Three strictly correlated electrons in a row of two model atoms

On a continuous line, the density ρ is a sum of normalized peaks, with weights 1 for exp(−2|x|) and 2 for exp(−1.5|x − 6|). Pairs at distance d repel with w = 1/(d + 1). V is the least mean repulsion of any plan, a joint distribution of the three positions with density ρ.

Bounds on the repulsion are rounded outwards (lower ones down, upper ones up), but the terms of a sum to the nearest. Gaps come from the printed numbers.

Let N(x) be the mean number to the left of x. For falling, convex w, Seidl's plan is optimal (Colombo, De Pascale and Di Marino): draw t uniformly from (0, 1), and put the electrons where N(x) = t, t + 1 and t + 2. It keeps the count in every interval as steady as whole numbers allow. Here the electrons' territories meet at x = 2.37 and 6.00.

To bound its energy, cut t into K equal slices. Since w is convex, a pair's mean repulsion in a slice is at least w at its mean distance (Jensen), and at most the chord of w there, drawn across all distances that the positions' ranges allow (w at the least, if they are unbounded). For K = 5, with the chords from unrounded positions:
t | ranges of the positions | mean positions | repulsion ≥ | ≤
0 to 0.2 | −∞ to −0.46, 2.37 to 4.93, 6.00 to 6.15 | −0.958, 4.286, 6.072 | 0.1602 + 0.1245 + 0.3589 ≥ 0.643 | 0.806
0.2 to 0.4 | −0.46 to −0.11, 4.93 to 5.39, 6.15 to 6.34 | −0.265, 5.185, 6.240 | 0.1550 + 0.1332 + 0.4866 ≥ 0.774 | 0.788
0.4 to 0.6 | −0.11 to 0.11, 5.39 to 5.66, 6.34 to 6.61 | 0.000, 5.533, 6.467 | 0.1531 + 0.1339 + 0.5171 ≥ 0.804 | 0.815
0.6 to 0.8 | 0.11 to 0.46, 5.66 to 5.85, 6.61 to 7.07 | 0.2647, 5.7599, 6.8154 | 0.1540 + 0.1324 + 0.4865 ≥ 0.772 | 0.786
0.8 to 1 | 0.46 to 2.37, 5.85 to 6.00, 7.07 to ∞ | 0.93, 5.93, 7.74 | 0.1667 + 0.1280 + 0.3559 ≥ 0.650 | 0.830

Averaging over the slices, with the last upper bound standing for V in gap/V:
K | V ≥ | V ≤ | gap/V | time
1 | 0.717 | 2.217 | 204% | <0.01 s
2 | 0.717 | 1.028 | 42% | 0.01 s
5 | 0.7286 | 0.8050 | 10% | 0.02 s
20 | 0.7340 | 0.7437 | 1.3% | 0.05 s
100 | 0.73476 | 0.73569 | 0.13% | 0.3 s
500 | 0.734830 | 0.734939 | 0.015% | 1 s

The dual certificate is the Kantorovich potential u, whose slope at x is the leftward force from the other electrons when one is at x. With u(−∞) = 0, uncertified and from unrounded positions:
x | ρ | N(x) | the others | u′ | u
−1 | 0.14 | 0.068 | 4.2, 6.0 | 0.041 | 0.335
0 | 1.0 | 0.500 | 5.5, 6.5 | 0.041 | 0.377
1 | 0.14 | 0.933 | 6.0, 7.8 | 0.045 | 0.419
2 | 0.022 | 0.993 | 6.0, 9.3 | 0.054 | 0.468
3 | 0.019 | 1.010 | −2.0, 6.0 | 0.034 | 0.507
4 | 0.075 | 1.050 | −1.2, 6.0 | 0.082 | 0.562
5 | 0.33 | 1.223 | −0.4, 6.2 | 0.188 | 0.691
6 | 1.5 | 2.000 | 2.4, 14.5 | −0.036 | 0.899
7 | 0.33 | 2.777 | 0.4, 5.8 | −0.230 | 0.649
8 | 0.075 | 2.950 | 1.1, 6.0 | −0.125 | 0.478
9 | 0.017 | 2.989 | 1.8, 6.0 | −0.077 | 0.380

Moving the peaks, with their shapes fixed (K = 200):
centres | V ≥ | V ≤
0, 3 | 0.95537 | 0.95580
0, 4.5 | 0.81532 | 0.81570
0, 9 | 0.64712 | 0.64756
0, 12 | 0.60037 | 0.60088